The transverse-field Ising model on a 10-site fragment of the face-centred cubic lattice, at Γ = 2

With Pauli matrices on 10 sites, H = C − Γ Σ Xᵢ and C = Σ J ZᵢZⱼ over 16 bonds:
J = −1 on 1–3, 1–4, 1–5, 2–4, 2–8, 3–5, 3–7, 3–9, 4–5, 4–8, 6–7, 6–8, 6–10, 7–9, 7–10, 8–10
Bound the lowest energy E₀.

Bounds are rounded outwards (lower ones down, upper ones up), and the values g(b) are rounded down before they are summed. Errors come from the printed bounds.

C is least, −16, in 2 configurations, such as all up. So −16 − 10×2 = −36 ≤ E₀ ≤ −20, the energy with every X = 1. Give each site half of its bonds' energy, of size at most ½Σ|J|. Xᵢ anticommutes with that, so E₀ ≥ −2×√(2² + 1²) − 4×√(2² + 1.5²) − 4×√(2² + 2²) ≥ −25.786.

No off-diagonal element is positive, so E₀ ≥ min Hψ/ψ over configurations, for any ψ > 0 (Barta). Take ψ = r^(C/2) with r = 0.77. If flipping site i raises C by 2bᵢ, then Hψ/ψ = Σ g(bᵢ) with g(b) = −b/2 − 2×0.77ᵇ, which is at least −2.704 at b = 4, −2.414 at 3, −2.186 at 2, −2.04 at 1, −2 at 0, −2.098 at −1, −2.374 at −2, −2.881 at −3, −3.69 at −4. The worst configuration at each value of C:
C | configurations | down spins of the worst | Hψ/ψ
−16 | 2 | {} | 4g(4) + 4g(3) + 2g(2) ≥ −24.844
−12 | 4 | {2} | 2g(4) + 4g(3) + 3g(2) + g(−2) ≥ −23.996
−10 | 8 | {1} | 2g(4) + 2g(3) + 4g(2) + g(1) + g(−3) ≥ −23.901
−8 | 54 | {3} | 2g(4) + 2g(3) + 2g(2) + 2g(1) + g(0) + g(−4) ≥ −24.378
−6 | 64 | {1,2} | g(4) + 2g(3) + 3g(2) + g(1) + g(0) + g(−2) + g(−3) ≥ −23.385
−4 | 72 | {2,3} | 2g(3) + 3g(2) + 2g(1) + g(0) + g(−2) + g(−4) ≥ −23.53
−2 | 176 | {3,6} | g(4) + 2g(2) + 3g(1) + 2g(0) + g(−3) + g(−4) ≥ −23.767
0 | 190 | {3,4} | 2g(3) + 2g(2) + 2g(0) + 2g(−1) + 2g(−4) ≥ −24.776
2 | 192 | {2,3,6} | g(2) + 3g(1) + 3g(0) + g(−2) + g(−3) + g(−4) ≥ −23.251
4 | 180 | {3,4,7} | g(2) + 2g(1) + g(0) + 2g(−1) + 3g(−2) + g(−4) ≥ −23.274
6 | 72 | {3,4,6} | g(1) + 4g(0) + 2g(−1) + g(−3) + 2g(−4) ≥ −24.497
8 | 10 | {1,5,7,8} | 2g(0) + 4g(−1) + 2g(−2) + 2g(−4) ≥ −24.52
So Barta's bound is E₀ ≥ −24.844.

The eigenvector certifies −23.02464 ≤ E₀ ≤ −23.02463. It has mean X ≈ 0.75, and weight ≈ 0.20 on the 2 minima of C. Optimized Barta and Rayleigh bounds, with sizes counted after symmetry, and errors from that upper end relative to the 3.02463 that it gains below −20:
  log ψ ∝ C (1 parameter): −24.811 (59%) and −22.769 (8.5%)
  a weight per bond (4 parameters): −24.381 (45%) and −22.776 (8.2%)
  + ZᵢZⱼ at distance 2 (7 parameters): −23.792 (25%) and −22.980 (1.5%)
  + all ZᵢZⱼ (11 parameters): −23.554 (18%) and −23.001 (0.78%)
  + any function of each bᵢ (14 parameters): −23.275 (8.3%) and −23.0152 (0.31%)
Minimizing ⟨H⟩ subject only to ⟨O†O⟩ ≥ 0 needs no enumeration. It gives −23.453 (14%; 36 moments) with O spanned by 1 and single Paulis, −23.453 (14%; 73 moments) with bond ZZ too and −23.059 (1.1%; 399 moments, 0.2 s) with all bond strings.

The two simple lower bounds at other fields, each retuned:
Γ | anticommutation ≥ | r | Barta ≥ | E₀ ≤
0.25 | −16.21 | 0.432 | −16.21 | −16.10
1 | −18.99 | 0.639 | −18.53 | −17.66
3 | −34.17 | 0.837 | −33.13 | −31.67
10 | −101.34 | 0.9498 | −100.87 | −100.42